Lowest level of an undecomino with attractive walls

· A B C
D E F ·
G H I ·
J K · ·

In the union of these 11 unit squares, a particle has the energy ∫|∇ψ|² + ∮αψ², so that ∂ψ/∂n + αψ = 0 on the boundary. Here α = −2 on every wall. Bound the lowest eigenvalue λ, in the continuum. Which shared edges matter most to the lower bound?

Bounds are rounded outwards (lower ones down, upper ones up). Gaps and losses come from the printed bounds.

A constant ψ gives λ ≤ (−2×16)/11 = −32/11. Along a straight run of squares, the energy per unit probability is at least the lowest level of an interval with the same length and end coefficients.

direction | runs | length | α at the ends | level ≥
along x | ABC, DEF, GHI | 3 | −2, −2 | −4.039
along x | JK | 2 | −2, −2 | −4.266
along y | AEHK | 4 | −2, −2 | −4.006
along y | BFI, DGJ | 3 | −2, −2 | −4.039
along y | C | 1 | −2, −2 | −5.757

No square's two runs are cheaper than C's, so slicing gives λ ≥ −9.796.

From above, try a piecewise bilinear ψ with these corner values:

 ·  0  0  2 16
 0  0  0  1 16
 0  0  0  0  ·
 0  0  0  0  ·
 0  0  0  ·  ·

Summed over A to K, ∫|∇ψ|² = (0 + 16 + 1264 + 0 + 0 + 4 + 0 + 0 + 0 + 0 + 0)/6 = 214 and ∫ψ² = (0 + 28 + 3388 + 0 + 0 + 4 + 0 + 0 + 0 + 0 + 0)/36 = 95. The integral of ψ² is 446 where α = −2. So λ ≤ −678/95 ≤ −7.136.

Hersch's method gives each shared edge its own number p, and adds p∫ψ² over that edge to the energy on one side and −p∫ψ² on the other, which changes nothing in total. Each square then separates into intervals with these Robin coefficients at their ends (α at walls), and λ is at least the lowest square's level. The table gives each interval's two coefficients and its ground state, with rounded constants and coordinates measured within the square, and adds up the exact levels, each rounded down.

square | x ends: ground state | y ends: ground state | level ≥
A | (−2, −2): cosh(2.40x − 1.2) | (2.5, −2): sinh(1.99y + 1.1) | −5.757 − 3.967 = −9.724
B | (2, −2.3): cosh(2.30x + 1.3) | (2.3, −2): sinh(1.99y + 1.3) | −5.305 − 3.980 = −9.285
C | (2.3, −2): sinh(1.99x + 1.3) | (−2, −2): cosh(2.40y − 1.2) | −3.980 − 5.757 = −9.737
D | (−2, −1.9): cosh(2.36(1−x) − 1.1) | (2.1, −2): sinh(2.00y + 1.8) | −5.570 − 3.993 = −9.563
E | (1.9, −1.8): sinh(1.80x + 1.8) | (1.7, −2.5): cosh(2.51y + 0.83) | −3.231 − 6.282 = −9.513
F | (1.8, −2): cosh(2.00x + 1.5) | (2, −2.3): cosh(2.30y + 1.3) | −4.016 − 5.305 = −9.321
G | (−2, −1.4): cosh(2.22(1−x) − 0.74) | (1.3, −2.1): cosh(2.11y + 0.72) | −4.928 − 4.472 = −9.400
H | (1.4, −2.6): cosh(2.61x + 0.60) | (1.9, −1.7): sinh(1.69y + 1.4) | −6.805 − 2.868 = −9.673
I | (2.6, −2): sinh(1.99x + 1.0) | (−2, −2): cosh(2.40y − 1.2) | −3.961 − 5.757 = −9.718
J | (−2, −1.3): cosh(2.20(1−x) − 0.68) | (−2, −1.3): cosh(2.20(1−y) − 0.68) | −4.842 − 4.842 = −9.684
K | (1.3, −2): cosh(2.02x + 0.77) | (−2, −1.9): cosh(2.36(1−y) − 1.1) | −4.062 − 5.570 = −9.632

Hence λ ≥ −9.737, set by C. Subdividing tightens this. Each row below uses the optimal p on its grid for the lower bound, and Rayleigh–Ritz with piecewise biquadratic functions for the upper one. Graded parts grow as 1:3:5:… from both ends.

parts per side | numbers p | functions | lower | upper | gap/(−upper) | time
1 | 14 | 61 | −9.730 | −9.618 | 1.2% | 5 ms
2 equal | 72 | 209 | −9.712 | −9.688 | 0.25% | 10 ms
4 graded | 320 | 769 | −9.7043 | −9.6993 | 0.052% | 20 ms
8 graded | 1344 | 2945 | −9.70220 | −9.70122 | 0.010% | 90 ms
16 graded | 5504 | 11521 | −9.70162 | −9.70138 | 0.0025% | 0.5 s

The undivided squares give −9.730 with optimal p. Here one edge at a time is held at p = 0, a plain Neumann cut, and the others are re-optimized.

edge | size of its best p | λ ≥ | loss
B–C | 2.40 | −10.023 | 0.293
B–F | 2.39 | −9.734 | 0.004
A–B | 2.00 | −9.732 | 0.002
A–E | 2.52 | −9.730 | <0.001
E–F | 1.84 | −9.730 | <0.001
F–I | 2.01 | −9.730 | <0.001
H–I | 2.59 | −9.730 | <0.001
D–E | 1.99 | −9.730 | <0.001
E–H | 1.73 | −9.730 | <0.001
D–G | 2.19 | −9.730 | <0.001
G–H | 1.36 | −9.730 | <0.001
G–J | 1.28 | −9.730 | <0.001
H–K | 1.96 | −9.730 | <0.001
J–K | 1.37 | −9.730 | <0.001

The largest p, 2.59 at H–I, isn't the most needed: its two squares hold <0.1% of the best trial state, and those of B–C hold 99.9%.